Free energy of a spin-1 Heisenberg cluster of seven sites

Quantum spins a, b, c, d, e, f, g of size 1 have H = ΣJ S·S′ = a·b + b·c + b·f + b·g − (a·e + a·f + c·d + c·f + d·e). With ħ and Boltzmann's constant 1, bound F = −T ln Z at T = 2.

Bounds are rounded outwards (lower ones down, upper ones up), and the gaps between them come from the printed numbers.

There are 3⁷ = 2187 states. With X = S(S + 1) = 2, the means mₙ of Hⁿ over them are m₁ = 0, m₂ = ΣJ²XX′/3 = (4×2² + 5×2²)/3 = 12 and, with two triangles, abf and bcf, m₃ = (2/3)ΣΠ(JX) − ΣJ³XX′/6 = (2/3)(−2×8) − (−4)/6 = −10. Exact integer traces give the next ones as 3560/9, −8650/9, 533824/27, −2288230/27.

Adding angular momenta, b·(a + c + f + g) ≥ −5, −e·(a + d) ≥ −2, −f·(a + c) ≥ −2 and −c·d ≥ −1, so H ≥ −10. Likewise b·(a + c + f + g) ≤ 4, −e·(a + d) ≤ 3, −f·(a + c) ≤ 3 and −c·d ≤ 2, so H ≤ 12.

Z/2187 is the mean over the spectrum of φ(x) = exp(−(1/2)x), whose derivatives alternate in sign. A Gauss, Radau or Lobatto rule replaces the spectrum by a few weighted nodes with the same first K moments. It fixes none, one or both of those two ends as nodes, and the others are the roots of an orthogonal polynomial. By Hermite's remainder it overestimates Z if it has a node at −10, and otherwise underestimates it.
K = 2: Radau gives (3/28) φ(−10) + (25/28) φ(6/5) ≈ 15.901 + 0.490, so F ≥ −20.975.
   Radau gives (12/13) φ(−1) + (1/13) φ(12) ≈ 1.522 + 0.0002, so F ≤ −16.220.
K = 3: Lobatto gives (426/6127) φ(−10) + 0.8960 φ(17/54) + (239/6941) φ(12) ≈ 10.319 + 0.766 + 9×10⁻⁵, so F ≥ −20.192.
   Gauss, from the roots of 6x² + 5x − 72, gives 0.4403 φ((−5 − √1753)/12) + 0.5597 φ((−5 + √1753)/12) ≈ 3.104 + 0.120, so F ≤ −17.721.
K = 4: Radau, from the roots of 2151x² − 3680x − 19245, gives 0.028226 φ(−10) + 0.57412 φ(−2.2557) + 0.3977 φ(3.966) ≈ 4.189 + 1.773 + 0.055, so F ≥ −18.970.
   Radau, from the roots of 1278x² + 3254x − 13147, gives 0.3304 φ(−4.724) + 0.6592 φ(2.178) + 0.01043 φ(12) ≈ 3.506 + 0.222 + 3×10⁻⁵, so F ≤ −18.012.
K = 5: Lobatto, from the roots of 2217051x² − 502380x − 20871895, gives 0.0214164 φ(−10) + 0.47897 φ(−2.9571) + 0.4951 φ(3.184) + 0.004529 φ(12) ≈ 3.1785 + 2.1010 + 0.1008 + 1×10⁻⁵, so F ≥ −18.747.
   Gauss, from the roots of x³ + 2.1029x² − 31.211x − 15.235, gives 0.1398 φ(−6.527) + 0.6143 φ(−0.4763) + 0.2459 φ(4.900) ≈ 3.654 + 0.779 + 0.021, so F ≤ −18.368.
K = 6: Radau, from the roots of x³ − 1.59031x² − 24.8920x + 17.8082, gives 0.012636 φ(−10) + 0.2548 φ(−4.625) + 0.5680 φ(0.6980) + 0.1646 φ(5.517) ≈ 1.875 + 2.573 + 0.401 + 0.010, so F ≥ −18.543.
   Radau, from the roots of x³ + 4.080x² − 26.18x − 35.57, gives 0.1027 φ(−7.071) + 0.5653 φ(−1.200) + 0.3303 φ(4.191) + 0.001723 φ(12) ≈ 3.524 + 1.030 + 0.041 + 4×10⁻⁶, so F ≤ −18.430.

Twenty traces took 5 s. Gaps are relative to −T ln 2187 − F, which is 3.12 at the last row's midpoint, and K = 11 is skipped.
K | F ≥ | F ≤ | gap
6 | −18.543 | −18.430 | 3.6%
7 | −18.517 | −18.484 | 1.1%
8 | −18.4999 | −18.4917 | 0.26%
9 | −18.4982 | −18.4963 | 0.061%
10 | −18.49722 | −18.49684 | 0.012%
12 | −18.497094 | −18.497081 | 0.00042%
13 | −18.4970907 | −18.4970888 | 6.1×10⁻⁵%
For the lower bound at K = 6, the bond-by-bond floor −13 gives −18.644, and the floor −9.92 from a certified diagonalization gives −18.541.

The susceptibility has χT = tr M²e^(−H/T)/Z, with M = ΣSᶻ. The same rules bound that trace, on the spectrum weighted by M², and it is divided by the opposite bound on Z. The mean of M² over all states is ΣX/3 = 14/3, that of M²H is (2/9)ΣJXX′ = −8/9, and higher powers of H give 1564/27, −2860/27, 57700/27, −2151676/243. With K = 12:
T | F ≥ | F ≤ | χT ≥ | χT ≤
8 | −62.295 | −62.294 | 4.802 | 4.803
4 | −32.334 | −32.333 | 5.028 | 5.029
2 | −18.498 | −18.497 | 5.846 | 5.847
1 | −13.065 | −13.061 | 7.71 | 7.77
1/2 | −11.25 | −11.16 | 8.21 | 10.79